Density-matrix bounds for HAsPH as the orbital space grows

The model geometry is planar Cs, with these bond lengths in Å: As–P 2.13; P–H1 1.44; As–H2 1.53. Angles: H1–P–As 93°, H2–As–P 93°. Dihedral: H1–P–As–H2 180°. H(M) is the Coulomb Hamiltonian of 10 electrons in the 5 highest filled orbitals of restricted Hartree–Fock/cc-pVDZ and the first M − 5 of their MP2 natural virtual orbitals, with 20 inner orbitals (15 a′, 5 a″) kept full. This finite model is defined by its integrals in double precision, and its lower bounds say nothing about the continuum.

Orbitals (Cs labels; main atomic weights; outer means beyond the valence shells):
1 (a′): mixed; As 4s 31%, P 3s 23%, H2 1s 14%
2 (a′): mixed; P 3p 38%, As 4p 25%, H1 1s 15%
3 (a′): σ(As–P, As–H2); As 4p 33%, H2 1s 27%, P 3p 23%
4 (a′): mixed; As 4p 39%, P 3p 39%
5 (a″): π(As–P); P 3p 50%, As 4p 49%
6 (a″): π*(As–P); As 4p 50%, P 3p 49%
7 (a′): σ*(As–P); As 4p 40%, P 3p 39%
8 (a′): σ*(P–H1, As–H2); As 4p 27%, P 3p 21%, H2 1s 20%, non-valence 14%
9 (a′): σ*(As–P, P–H, As–H); H1 1s 18%, P 3p 16%, H2 1s 11%, non-valence 31%
10 (a′), 11 (a″): outer

E(M) is its lowest singlet eigenvalue, in millihartree (mEh) from the Hartree–Fock determinant Φ, at −2576.0490 hartree. How tight are the lower bounds at M = 6, 7, 8, 9, 10 and 11, and does a bound for one space hold in the next?

Energy bounds are rounded outwards (lower ones down, upper ones up), and the tabulated MP2, CCSD and CCSD(T) energies towards E. The gaps and percentages that follow come from the printed numbers, and are rounded up where marked ≤.

⟨H⟩ is linear in the one- and two-electron density matrices (the moments), so its minimum under conditions that every state obeys is a lower bound, here certified in interval arithmetic. The minimizing moments are called the optimum. With annihilators a, occupations n = a†a and their total N, ⟨B†B⟩ ≥ 0 for any linear combination B of monomials aa (D), a†a† (Q) or a†a (G). For aaa (T1) or a†aa (T2), the three-electron terms cancel in ⟨B†B + BB†⟩ ≥ 0. The moments are spin-invariant, and obey the sum rules ⟨X(N − 10)⟩ = ⟨XS_z⟩ = 0 for X = 1 or a†a.

The MP2 occupations of orbitals 6 to 11 are 0.064, 0.035, 0.020, 0.017, 0.013, 0.012. Full CI gives the trial states Ψ, which are numerically exact.
M | determinants | totally symmetric singlet functions | distinct moments | E ≤
6 | C(6,5)² = 36 | 13 | 204 | −26.7687
7 | C(7,5)² = 441 | 106 | 365 | −46.0007
8 | C(8,5)² = 3,136 | 616 | 616 | −59.410
9 | C(9,5)² = 15,876 | 2,744 | 990 | −76.09
10 | C(10,5)² = 63,504 | 9,996 | 1,526 | −92.93
11 | C(11,5)² = 213,444 | 30,744 | 2,041 | −106.47

Lower bounds, each with its gap over the correlation energy −E(M) and its seconds (– was not run):
M | DQ | DQG | DQG+T1 | DQG+T1+T2
6 | −26.7688 (≤ 0.00038%, 0.05) | −26.7688 (≤ 0.00038%, 0.1) | −26.7688 (≤ 0.00038%, 0.2) | −26.7688 (≤ 0.00038%, 0.8)
7 | −141.3 (207%, 0.1) | −48.75 (6.0%, 0.3) | −48.02 (4.4%, 0.5) | −46.0704 (0.15%, 3.1)
8 | −271 (356%, 0.3) | −69.05 (16%, 0.6) | −64.88 (9.2%, 1.3) | −59.697 (0.48%, 8.5)
9 | −539 (608%, 0.8) | −98.1 (29%, 1.4) | −84.98 (12%, 3.2) | –
10 | −1028 (1006%, 2.5) | −120.9 (30%, 3.6) | −104.39 (12%, 8.8) | –
11 | −1142 (973%, 4.6) | −143.9 (35%, 6.6) | −123.48 (16%, 16) | –
At M = 6 there are only two holes, for which Q is exact.

At M = 7 (moments are uncertified), the DQG optimum violates T1, for example on orbitals 3 [σ(As–P, As–H2)], 4 [mixed], 5 [π(As–P)], 6 [π*(As–P)] and 7 [σ*(As–P)]. Take B₁ = a₄↑a₃↓a₃↑, B₂ = a₅↓a₅↑a₄↑, B₃ = a₆↓a₆↑a₄↑ and B₄ = a₇↓a₇↑a₄↑ (braces are anticommutators).
rounded mean of | Ψ | DQG
{B₁†, B₁} = n₃↑n₃↓n₄↑ + (1−n₃↑)(1−n₃↓)(1−n₄↑) = 1 − n₃↑ − n₃↓ − n₄↑ + n₃↑n₃↓ + n₃↑n₄↑ + n₃↓n₄↑ | 0.98186 | 0.97980
{B₂†, B₂} = n₄↑n₅↑n₅↓ + (1−n₄↑)(1−n₅↑)(1−n₅↓) | 0.93848 | 0.93242
{B₃†, B₃} = n₄↑n₆↑n₆↓ + (1−n₄↑)(1−n₆↑)(1−n₆↓) | 0.04767 | 0.05356
{B₄†, B₄} = n₄↑n₇↑n₇↓ + (1−n₄↑)(1−n₇↑)(1−n₇↓) | 0.00553 | 0.00474
{B₁†, B₂} = [n₄↑ + (1−n₄↑)]a†₃↑a†₃↓a₅↓a₅↑ = a†₃↑a†₃↓a₅↓a₅↑ | 0.00179 | −0.00031
{B₁†, B₃} = [n₄↑ + (1−n₄↑)]a†₃↑a†₃↓a₆↓a₆↑ = a†₃↑a†₃↓a₆↓a₆↑ | −0.00674 | 0.00227
{B₁†, B₄} = [n₄↑ + (1−n₄↑)]a†₃↑a†₃↓a₇↓a₇↑ = a†₃↑a†₃↓a₇↓a₇↑ | −0.03612 | −0.04502
{B₂†, B₃} = [n₄↑ + (1−n₄↑)]a†₅↑a†₅↓a₆↓a₆↑ = a†₅↑a†₅↓a₆↓a₆↑ | −0.19671 | −0.20732
{B₂†, B₄} = [n₄↑ + (1−n₄↑)]a†₅↑a†₅↓a₇↓a₇↑ = a†₅↑a†₅↓a₇↓a₇↑ | −0.01236 | −0.00508
{B₃†, B₄} = [n₄↑ + (1−n₄↑)]a†₆↑a†₆↓a₇↓a₇↑ = a†₆↑a†₆↓a₇↓a₇↑ | 0.00708 | 0.00620
For B = B₁ − 2B₂ − 10B₃ + 16B₄, the last column gives ⟨B†B + BB†⟩ = 0.97980 + 4×0.93242 + 100×0.05356 + 256×0.00474 + 4×0.00031 − 20×0.00227 − 32×0.04502 − 40×0.20732 + 64×0.00508 − 320×0.00620 = −0.15756, against 0.54730 in Ψ. Alone, this 4×4 block gains next to nothing.

At M = 7, the DQG optimum violates T2, for example on orbitals 5 [π(As–P)], 6 [π*(As–P)] and 7 [σ*(As–P)]. Take B₁ = a†₅↓a₇↑a₆↑, B₂ = a†₆↓a₇↑a₅↑ and B₃ = a†₇↓a₆↑a₅↑.
rounded mean of | Ψ | DQG
{B₁†, B₁} = (1−n₅↓)n₆↑n₇↑ + n₅↓(1−n₆↑)(1−n₇↑) = n₅↓ − n₅↓n₆↑ − n₅↓n₇↑ + n₆↑n₇↑ | 0.9325 | 0.9298
{B₂†, B₂} = n₅↑(1−n₆↓)n₇↑ + (1−n₅↑)n₆↓(1−n₇↑) | 0.0482 | 0.0521
{B₃†, B₃} = n₅↑n₆↑(1−n₇↓) + (1−n₅↑)(1−n₆↑)n₇↓ | 0.0046 | 0.0024
{B₁†, B₂} = −[n₇↑ + (1−n₇↑)]a†₆↑a†₆↓a₅↓a₅↑ = −a†₆↑a†₆↓a₅↓a₅↑ | 0.1967 | 0.2073
{B₁†, B₃} = [n₆↑ + (1−n₆↑)]a†₇↑a†₇↓a₅↓a₅↑ = a†₇↑a†₇↓a₅↓a₅↑ | −0.0124 | −0.0051
{B₂†, B₃} = −[n₅↑ + (1−n₅↑)]a†₇↑a†₇↓a₆↓a₆↑ = −a†₇↑a†₇↓a₆↓a₆↑ | −0.0071 | −0.0062
For B = B₁ − 4B₂ − 5B₃, the last column gives ⟨B†B + BB†⟩ = 0.9298 + 16×0.0521 + 25×0.0024 − 8×0.2073 + 10×0.0051 − 40×0.0062 = −0.0320, against 0.0851 in Ψ. Alone, this 3×3 block gains next to nothing.

At M = 8, the DQG optimum violates T1, for example on orbitals 2 [mixed], 3 [σ(As–P, As–H2)], 4 [mixed], 7 [σ*(As–P)] and 8 [σ*(P–H1, As–H2)]. Take B₁ = a₇↑a₄↑a₃↑ and B₂ = a₈↑a₃↑a₂↑.
rounded mean of | Ψ | DQG
{B₁†, B₁} = n₃↑n₄↑n₇↑ + (1−n₃↑)(1−n₄↑)(1−n₇↑) = 1 − n₃↑ − n₄↑ − n₇↑ + n₃↑n₄↑ + n₃↑n₇↑ + n₄↑n₇↑ | 0.0035 | 0.0027
{B₂†, B₂} = n₂↑n₃↑n₈↑ + (1−n₂↑)(1−n₃↑)(1−n₈↑) | 0.0030 | 0.0005
{B₁†, B₂} = −[n₃↑ + (1−n₃↑)]a†₄↑a†₇↑a₈↑a₂↑ = −a†₄↑a†₇↑a₈↑a₂↑ | −0.0013 | −0.0020
In the last column the cross term's size exceeds the Cauchy–Schwarz limit √(0.0027×0.0005) = 0.0012. For B = B₁ + 2B₂, ⟨B†B + BB†⟩ = 0.0027 + 4×0.0005 − 4×0.0020 = −0.0033, against 0.0103 in Ψ. Alone, this 2×2 block gives E ≥ −69.03, closing 0.2% of the gap.

At M = 8, the DQG optimum violates T2, for example on orbitals 3 [σ(As–P, As–H2)], 4 [mixed], 6 [π*(As–P)] and 7 [σ*(As–P)]. Take B₁ = a†₄↓a₇↑a₆↑, B₂ = a†₆↓a₇↑a₃↑ and B₃ = a†₆↓a₇↑a₄↑.
rounded mean of | Ψ | DQG
{B₁†, B₁} = (1−n₄↓)n₆↑n₇↑ + n₄↓(1−n₆↑)(1−n₇↑) = n₄↓ − n₄↓n₆↑ − n₄↓n₇↑ + n₆↑n₇↑ | 0.9281 | 0.9236
{B₂†, B₂} = n₃↑(1−n₆↓)n₇↑ + (1−n₃↑)n₆↓(1−n₇↑) | 0.0104 | 0.0084
{B₃†, B₃} = n₄↑(1−n₆↓)n₇↑ + (1−n₄↑)n₆↓(1−n₇↑) | 0.0082 | 0.0037
{B₁†, B₂} = −[n₇↑ + (1−n₇↑)]a†₆↑a†₆↓a₄↓a₃↑ = −a†₆↑a†₆↓a₄↓a₃↑ | 0.0037 | 0.0013
{B₁†, B₃} = −[n₇↑ + (1−n₇↑)]a†₆↑a†₆↓a₄↓a₄↑ = −a†₆↑a†₆↓a₄↓a₄↑ | 0.0412 | 0.0599
{B₂†, B₃} = [(1−n₆↓)n₇↑ − n₆↓(1−n₇↑)]a†₃↑a₄↑ = −(n₆↓ − n₇↑)a†₃↑a₄↑ | −0.0029 | −0.0049
For B = B₁ − 5B₂ − 10B₃, the last column gives ⟨B†B + BB†⟩ = 0.9236 + 25×0.0084 + 100×0.0037 − 10×0.0013 − 20×0.0599 − 100×0.0049 = −0.1974, against 0.8571 in Ψ. Alone, this 3×3 block gives E ≥ −69.01, closing 0.4% of the gap.

The best bounds enclose the fall in E at each step. The last two columns name the first trial state that lies below the smaller space's lower bound.
step | at least | at most | undercuts DQG | undercuts DQ
6 → 7 | −26.7688 − (−46.0007) = 19.2319 | −26.7687 − (−46.0704) = 19.3017 | M = 7 | M = 7
7 → 8 | −46.0704 − (−59.410) = 13.3396 | −46.0007 − (−59.697) = 13.6963 | M = 8 | none here
8 → 9 | −59.697 − (−76.09) = 16.393 | −59.410 − (−84.98) = 25.57 | M = 9 | none here
9 → 10 | −84.98 − (−92.93) = 7.95 | −76.09 − (−104.39) = 28.3 | M = 11 | none here
10 → 11 | −104.39 − (−106.47) = 2.08 | −92.93 − (−123.48) = 30.55 | none here | none here
So a bound does not carry over: the best one for M = 6, 7, 8, 9 or 10 is provably false in the next space.

Floating-point approximations, and the side of E(M) on which the bounds put them:
M | MP2 | CCSD | CCSD(T)
6 | −14.4 above | −26.7688 undecided | −26.7688 undecided
7 | −33.8 above | −45.38 above | −45.71 above
8 | −44.5 above | −58.56 above | −59.06 above
9 | −57.6 above | −74.85 above | −75.64 above
10 | −72.2 above | −91.28 above | −92.34 above
11 | −82.3 above | −104.3 above | −105.71 above
With all 30 virtual orbitals, MP2 gives −188.4.